CH₃ torsion in trichloro(methyl)germane: the A–E splitting

The CH₃ group of trichloro(methyl)germane (SMILES [CH3][Ge]([Cl])([Cl])[Cl]) turns about its C–Ge bond. In cm⁻¹, on 2π-periodic functions,

H = −5.2 d²/dφ² + V, V = 407(1 − cos 3φ)/2 − (1 − cos 6φ)/2.

V was fitted to MP2/def2-TZVP energies along a relaxed scan, and F = 5.2 comes from the reduced moment of inertia; the rounded numbers define H.

H mixes the waves exp(imφ) only within a class of m modulo 3. Let E_A and E_E be the lowest levels for m ≡ 0 and m ≡ 1, and bound δ = E_E − E_A. All claims are about this model, not about experiment.

Bounds, including derived ones, are rounded outwards (lower ones down, upper ones up). Widths, ratios and the difference of two Ritz values come from the printed numbers.

With c = cos 3φ, V = 202.5 − 203.5c + c² ≥ 0. The positive function exp(bc) has local energy Hψ/ψ = V + 46.8(bc − b²(1 − c²)). At b = 1.34 that is 118.4659 − 140.788c + 85.03408c², least at c = 0.828, so by Barta's inequality both levels are at least 60.19.

In plane waves the diagonal is 5.2m² + 203, and m is coupled to m ± 3 by −101.75 and to m ± 6 by 0.25. For E_E keep the 5 waves m = −5, −2, 1, 4, 7, whose diagonal entries are 333, 223.8, 208.2, 286.2, 457.8. The lowest eigenvector of this block is about (0.224, 0.588, 0.683, 0.359, 0.093), and gives E_E ≤ 67.06.

Since V ≥ 0 and E_E ≤ 67.1, on the omitted waves H − E_E is at least the diagonal matrix 5.2m² − 67.1, which is 265.7 at m = −8, 452.9 at m = 10, 562.1 at m = −11 and 811.7 at m = 13, and larger beyond. Eliminating them (a Schur complement) therefore takes at most Σₘ H_am H_mb/(5.2m² − 67.1) from the block, as a matrix in a and b. The corners lose 101.75²/265.7 + 0.25²/562.1 = 38.965 at m = −5 and 101.75²/452.9 + 0.25²/811.7 = 22.860 at m = 7; the off-diagonal entries beside them lose −0.0957 and −0.0562, and the diagonal loses 0.000235 at m = −2 and 0.000138 at m = 4. With 64.58 subtracted from its diagonal, the lowered block has the positive pivots 229.5, 114.2, 53.15, 27.67, 0.13. So E_E ≥ 64.58.

Keeping more waves of least |m| in each class gives:

waves | E_A | E_E | δ | width/final δ | time
1 | ≤ 203.0 | ≤ 208.3 | no bound | – | 2 ms
3 | [32, 81] | [−47, 84] | [−128, 52] | 23000 | 7 ms
5 | [65.15, 66.55] | [64.58, 67.06] | [−2.0, 2.0] | 500 | 20 ms
7 | [65.665, 65.691] | [65.665, 65.720] | [−0.026, 0.055] | 10 | 30 ms
9 | [65.67140, 65.67161] | [65.67929, 65.67986] | [0.00768, 0.00846] | 0.098 | 50 ms
11 | [65.67143900, 65.67143978] | [65.6793941, 65.6793969] | [0.0079543, 0.0079579] | 0.00045 | 70 ms
13 | [65.671439089, 65.671439092] | [65.679394526, 65.679394534] | [0.007955434, 0.007955445] | 1.4×10⁻⁶ | 90 ms

With 1 wave the omitted floor, 46.8 at |m| = 3, is not above the rounded upper bound 203, so E_A has no Schur bound. Barta's bound misses E_A by 5.5, or 690 times δ, and the Schur bound overtakes it with 5 waves. The two levels' brackets separate with 9 waves. The difference of two Ritz values is no bound: with 7 waves it is 0.029. For trichloro(methyl)germane the splitting is 238.49 to 238.50 MHz, 0.00153 of the free rotor's value 5.2 cm⁻¹.

Changing one thing at a time:

change | waves | E_A | δ | lower end/0.007955434
CD₃ (F = 2.62) | 17 | [47.259, 47.260] | [5.573×10⁻⁵, 5.574×10⁻⁵] | 0.00701
CT₃ (F = 1.76) | 19 | [38.959, 38.960] | [1.322×10⁻⁶, 1.323×10⁻⁶] | 0.000166
cos 6φ term dropped | 13 | [65.932, 65.933] | [0.00787989, 0.00787991] | 0.991
coefficient 407 lowered to 350 | 11 | [60.623, 60.624] | [0.01662, 0.01663] | 2.09
coefficient 407 raised to 470 | 13 | [70.848, 70.849] | [0.003697, 0.003698] | 0.465

Without the term in cos 6φ H is Mathieu's operator with q = 407/46.8 ≈ 8.69658. The deep-well formula 280.8·√(2/π)·q^(3/4)·exp(−4√q) gives 0.008549, which is 1.08 times the certified 0.00787989.

Gaps and ratios use the printed bounds unless stated. Intermediate decimals and uncertified values are each rounded from full precision. The final splitting is the row with 13 waves.